Temple and Schur bounds for Mn₂Cr₂ as a cubane

Sites 1, 4 are Mn²⁺ (s = 5/2); sites 2, 3 are Cr³⁺ (s = 3/2). H = Σ J Sᵢ·Sⱼ over 6 bonds (model values, cm⁻¹):
J = 9 on 2–3
J = 6 on 1–4
J = 5 on 1–2
J = 4 on 1–3, 2–4, 3–4
Bound E(S), the lowest energy of total spin S, and find the ground state's spin.

Bounds are rounded outwards (lower ones down, upper ones up), and the squared elements w and the terms of Schur's sum are rounded up. Errors and differences come from the printed numbers.

With S(…) summing spins, H is H₀ = 6 S₁·S₄ + 9 S₂·S₃ + 4 S(1,4)·S(2,3) plus V = S₁·S₂. If S(1,4) and S(2,3) have spins a and b, H₀ has Kambe's levels ε = a(a+1) + 2.5 b(b+1) + 2 S(S+1) − 86.25. Also S₁·S₂ ≥ −(3/2)×(5/2 + 1) = −5.25.

By Weyl, a sector's nth level is at least its nth ε − 5.25; ρ is this bound for n = 2. Its first Kambe state has ⟨H⟩ = η ≥ E, where each bond of V adds J × projection factors × the dot product of the groups it joins. V's squared elements w to other states follow from 6j symbols, and only nonzero ones are listed. Temple gives E ≥ η − Σw/(ρ − η) if η < ρ. The Schur complement gives E ≥ L if L < ρ and Σ w/(ε − 5.25 − L) ≤ η − L.

S = 0, 4 multiplets: (a, b) = (0, 0) at ε = −86.25, (1, 1) at −79.25, (2, 2) at −65.25, (3, 3) at −44.25.
  η = −86.25 + 0 = −86.25, and ρ = −84.5.
  To (1, 1) at −79.25: w = 175/16 < 10.94
  Temple: E ≥ −86.25 − 10.94/1.75 ≥ −92.51, worse than Weyl's −91.5.
  Schur: L = −88.8 works, as 10.94/4.3 ≤ 2.545 ≤ 2.55.

S = 1, 10 multiplets: (a, b) = (1, 0) at ε = −80.25, (0, 1) at −77.25, (1, 1) at −75.25, (2, 1) at −71.25, …
  η = −80.25 + 0 = −80.25, and ρ = −82.5.
  To (0, 1) at −77.25: w < 3.646
  To (1, 1) at −75.25: w = 5/8 = 0.625
  To (2, 1) at −71.25: w < 6.667
  Temple fails, as η ≥ ρ.
  Schur: L = −83.92 works, as 3.646/1.42 + 0.625/3.42 + 6.667/7.42 ≤ 2.568 + 0.183 + 0.899 = 3.65 ≤ 3.67.

Diagonalization certifies −87.68402 ≤ E(0) ≤ −87.68401. Errors from that upper end, relative to η − E ≈ −86.25 + 87.68401 = 1.43401, with Schur and Ritz keeping the lowest Kambe states exactly:
  Weyl: ≥ −91.5 (266%)
  Temple: ≥ −92.51 (337%)
  1 state: ≥ −88.8 (78%), ≤ −86.25 (100%)
  2 states: ≥ −87.695 (0.77%), ≤ −87.636 (3.3%)
  3 states: ≥ −87.68403 (<0.01%), ≤ −87.68384 (0.012%)
Second-order perturbation theory, −86.25 − 10.94/7 ≈ −87.81, is too low by 8.8% of η − E.

For other spins Weyl gives E(2) ≥ −73.5 from (2, 0), E(3) ≥ −56.5 from (2, 1), E(4) ≥ −34.5 from (3, 1), and no less for the rest. So S = 0 is lowest, by between −83.92 + 87.68401 = 3.76401 and −80.25 + 87.68402 = 7.43402 cm⁻¹.